Is there a gap in a qutrit chain with the moves 11 ↔ 20 and 12 ↔ 21?

Each site of an infinite chain has the states |0⟩, |1⟩, |2⟩, and H = Σhᵢ, where hᵢ acts on 2 consecutive sites as P₁ + P₂ + P₃, with orthogonal projectors on
P₁: |11⟩ − 2|20⟩
P₂: 2|12⟩ + |21⟩
P₃: the span of |10⟩, |22⟩
Bound Δ, the infimum of the positive spectrum over all finite defects and domain walls between zero-energy states.

All bounds are rounded outwards (lower ones down, upper ones up). The percentage width comes from the printed bounds, as does the percentage after “at least”, which is rounded down.

The moves conserve the count N(1) + 2N(2). Up to period 3, the repeating pattern on which no term acts is 0.

Upper bounds. H maps a finite defect in such patterns only to other shapes and positions of it, and any positive level among these is at least Δ. A search of hundreds of defects for low levels gave these examples:
- …000 102 000… and …000 1011 000… form a closed class, which stays in place. On it 5H = [[9,−2], [−2,11]]. Here the lowest level is (10 − √5)/5 ≤ 1.553.
- …000 1 000… cannot move. On it H = 1.
- …000 2 000… and …000 11 000… form a closed class, which stays in place. On it 5H = [[4,−2], [−2,6]]. Here the lowest level is (5 − √5)/5 ≤ 0.552787.

On 3 sites, h₁+h₂ splits the strings on which it acts into connected classes:
010 (and 4 more with this spectrum): 1
011 020 (and 1 more with this spectrum): [[1,−2], [−2,4]]/5, eigenvalues 0, 1
110 200: [[6,−2], [−2,4]]/5, characteristic polynomial 5x² − 10x + 4, eigenvalues (5 − √5)/5, (5 + √5)/5
111 120 201 210: [[2,−2,−2,0], [−2,8,0,2], [−2,0,4,0], [0,2,0,6]]/5, characteristic polynomial 125x⁴ − 500x³ + 640x² − 280x + 16, eigenvalues 0.0668, 0.904, 1.10, 1.93
112 121 202 211 220: [[5,2,−2,0,0], [2,5,0,2,0], [−2,0,4,0,0], [0,2,0,2,−2], [0,0,0,−2,9]]/5, characteristic polynomial (x − 1)(625x⁴ − 2500x³ + 3025x² − 1050x + 64), eigenvalues 0.0769, 0.445, 1, 1.55, …
122 212 221: [[9,2,0], [2,5,2], [0,2,6]]/5, eigenvalues 3/5, 7/5, 2
222: 2

A short certificate, checked exactly, is M = 0.4{h₁,h₂} + 0.5{h₂,h₃} + 0.1{h₃,h₄} + 0.3{h₁,h₃} + 0.7{h₂,h₄} + {h₁,h₄} + ΣᵢΣ_P aᵢ(P) Pᵢ ≥ 0, where h = ΣP:
projector | a₁, a₂, a₃, a₄ | 1 − Σa
P₁ | 0.1, 0.17, 0.15, 0.39 | 0.19
P₂ | 0.04, 0.2, 0.53, 0.04 | 0.19
P₃ | 0.06, 0.35, 0.3, 0.1 | 0.19
The anticommutators have total weight 1 at each distance up to 3, as in H², and farther terms commute and have products ≥ 0. So the translates of M add up to at most H² − 0.19H, and Δ ≥ 0.19.

Lower bounds. Let εₘ be the least nonzero level of m consecutive terms with open ends. Terms more than 1 apart commute, so their products are ≥ 0, and ‖h‖ ≤ 1. Squaring the block and adding its translates, as Knabe did, then gives Δ ≥ (mεₘ − 1)/(m − 1), which no length below makes positive. More flexibly, a semidefinite program makes Σᵢⱼhᵢhⱼ/(m − |i − j|) − γΣhᵢ/m + Y⊗1 − 1⊗Y ≥ 0 on the block, where Y acts on the excited states of m − 1 terms, within each class of strings that they connect. Over all translates Y cancels and only distant products are missing, so H² ≥ γH and Δ ≥ γ.
m | largest matrix | εₘ ≥ | in the class of | unknowns in Y | γ | seconds
2 | 5 | 0.0668 | 111 | 4 | fails (≈ −0.42) | 0.03
3 | 12 | 0.0668 | 0111 | 42 | 0.296 | 0.1
4 | 30 | 0.0668 | 00111 | 251 | 0.411 | 0.4
5 | 76 | 0.0668 | 000111 | 1552 | 0.552786 | 2
6 | 196 | 0.0668 | 0000111 | – | not run | 0.3

What mattered at m = 5. Each version of that inequality is limited by a worst block state (uncertified), whose products at distance 0, 1, … add up to about the best γ, in units of its energy. With Y = 0 it has ≈0, ≈0, ≈0, 50, 50% of its energy on successive terms, whereas Y forces equal shares.
version | % of its energy in the leading parts of h | products by distance | γ
Y = 0 | P₂: 48, P₁: 41, P₃: 11 | 1.000, −1.167, ≈0, ≈0, ≈0 | none
no products beyond distance 1 | P₂: 63, P₁: 21, P₃: 16 | 1.000, −0.863 | 0.137
full | P₁: 50, P₃: 50 | 1.000, −0.447, ≈0, ≈0, ≈0 | 0.552786

So 0.552786 ≤ Δ ≤ 0.552787, a width of under 0.001% of the upper bound. The level ε₆ ≤ 0.0669, with ≈0, ≈0, ≈0, ≈0, 50, 50% of its energy on successive terms, lies at least 87% below Δ: the ends put it inside the bulk gap.